Zero-point energy of ⁸⁴Kr₂⁺ from local energies

The ²Σ⁺ state of ⁸⁴Kr₂⁺, not rotating and with electron spin ignored, is modelled in cm⁻¹ on the whole line by

H = −0.904 d²/dx² + V, V = 9420y² + 500y³ + 200y⁴, y = 1 − e⁻ˣ < 1.

Here x = 1.5(r − 2.728) for a bond length r in Å, and the reduced mass 41.956 u gives the kinetic coefficient K = 0.904. V was fitted to CCSD(T)/def2-TZVPP energies from 2.58 to 3.30 Å (rms error 1 cm⁻¹ about its unrounded minimum) and made to keep a single well outside that range; the rounded numbers define H.

Enclose the lowest eigenvalue E₀, and test the spectroscopic formulas for ⁸⁴Kr₂⁺ against it. All claims are about this model, not about experiment.

Bounds, including any figure marked "at least", are rounded outwards (lower ones down, upper ones up). Slacks and percentages come from the printed numbers.

Expanding, V = 9420(x² − 0.9469x³ + 0.5249x⁴ + …). Perturbation theory then gives levels Y₀₀ + ωₑ(v + ½) − ωₑxₑ(v + ½)², with ωₑ = 2√(0.904·9420) = 184.5608843, ωₑxₑ = 0.8080110 and Dunham's constant Y₀₀ = 0.0006424.

A Morse curve D(y − η)² has levels (2v + 1)√(KD)(1 − η) − K(v + ½)². With D = 9111.8 and η = −0.0003, V minus that curve is about −0.0008201 − 5.467y + 308.2y² + 500y³ + 200y⁴, which is at least −0.025 (lowest at y = 0.009). So

E₀ ≥ √(0.904·9111.8)·1.0003 − 0.904/4 − 0.025 ≥ 90.53.

For A = d/dx + W(y), H = K A†A + U with U = V − KW² + K(1 − y)dW/dy, so E₀ ≥ min U. A linear W repeats the Morse comparison. A term wy² in W would cancel the 500y³ at w ≈ 2.71, and keeps U bounded below for |w| < √(200/0.904) = 14.9. Take

W = −0.47347 + 102.076y + 2.707y²,
U ≈ 92.07405 − 0.001946y − 1.814y² + 0.4139y³ + 193.4y⁴.

U has minima 92.06980 at y = −0.069 and 92.06980 at y = 0.068, so E₀ ≥ 92.0697. That removes 99% of the Morse bound's slack. It is still 0.0094 under the best upper bound below, 92.0790504. In an uncertified grid solution the discarded K⟨A†A⟩ accounts for under 10⁻⁵ cm⁻¹, and the rest is the mean of U above the bound.

From above, take φ = exp(−101.54x − 102e⁻ˣ). Integrating by parts, 204⟨yⁿ⁺¹⟩ = (0.92 − n)⟨yⁿ⟩ + n⟨yⁿ⁻¹⟩, so ⟨y⟩ = 0.004510, ⟨y²⟩ = 0.0049001922, ⟨y³⟩ = 1.827×10⁻⁵ and ⟨y⁴⟩ = 7.1875×10⁻⁵. The kinetic energy is 0.904·101.54/2, and

E₀ ≤ ⟨H⟩ ≈ 45.896080 + 46.159811 + 0.009136 + 0.014375, at most 92.07941.

The local energy Hφ/φ ≈ 92.017 − 7.377y + 14.78y² + 500y³ + 200y⁴ has variance σ² = 0.17958. Also V ≥ 9100y², which puts E₁ above 270. Temple's inequality, E₀ ≥ ⟨H⟩ − σ²/(E₁ − ⟨H⟩), then lowers ⟨H⟩ by 0.17958/(270 − 92.07941) ≈ 0.001009, to E₀ ≥ 92.07839.

Now multiply φ by a polynomial F(y). Any positive ψ gives Barta's bound E₀ ≥ min Hψ/ψ, which is the factorization with W = −ψ′/ψ; a linear program chooses F for it. Temple's bound uses the F of lowest energy (Ritz's). Each slack is the distance below 92.0790504, relative to the anharmonic shift |E₀ − ωₑ/2| = 0.201.

degree ≤ | Barta | slack | Temple | slack | Ritz (upper) | time
0 | −666.86 | 378000% | 92.07839 | 0.33% | 92.07941 | 200 ms
2 | 90.20 | 935% | 92.07836 | 0.34% | 92.07939 | 400 ms
4 | 92.045 | 17% | 92.0790496 | 0.00040% | 92.0790506 | 500 ms
6 | 92.0776 | 0.72% | 92.0790503 | 5.0×10⁻⁵% | 92.0790504 | 700 ms
8 | 92.079029 | 0.011% | 92.0790503 | 5.0×10⁻⁵% | 92.0790504 | 1.3 s

Barta's certificate for degree ≤ 6 is F = 1 + 0.013575y − 0.03322y² − 0.9237y³ − 0.973y⁴ − 0.594y⁵ + 1.511y⁶. Its local energy dips to 92.07768 at y = −0.139, 92.07769 at y = −0.013 and 92.07768 at y = 0.104, while φ has an rms width of 0.070 in y. Sturm's theorem shows that neither F nor (H − 92.0776)(Fφ)/φ has a root with y ≤ 1.

Barta's bound passes Temple's for φ alone at degree 8. For ⁸⁴Kr₂⁺ the best enclosure is 92.0790503 ≤ E₀ ≤ 92.0790504 cm⁻¹. Hence ωₑ/2 = 92.280 is too high by at least 0.20, ωₑ/2 − ωₑxₑ/4 = 92.078439 is too low by at least 0.00061 and ωₑ/2 − ωₑxₑ/4 + Y₀₀ = 92.0790818 is too high by at least 3.1×10⁻⁵.

Gaps and ratios use the printed bounds unless stated. Intermediate decimals and uncertified values are each rounded from full precision. The final lower bound is the table's at degree 6, and the worked certificates are lower rungs.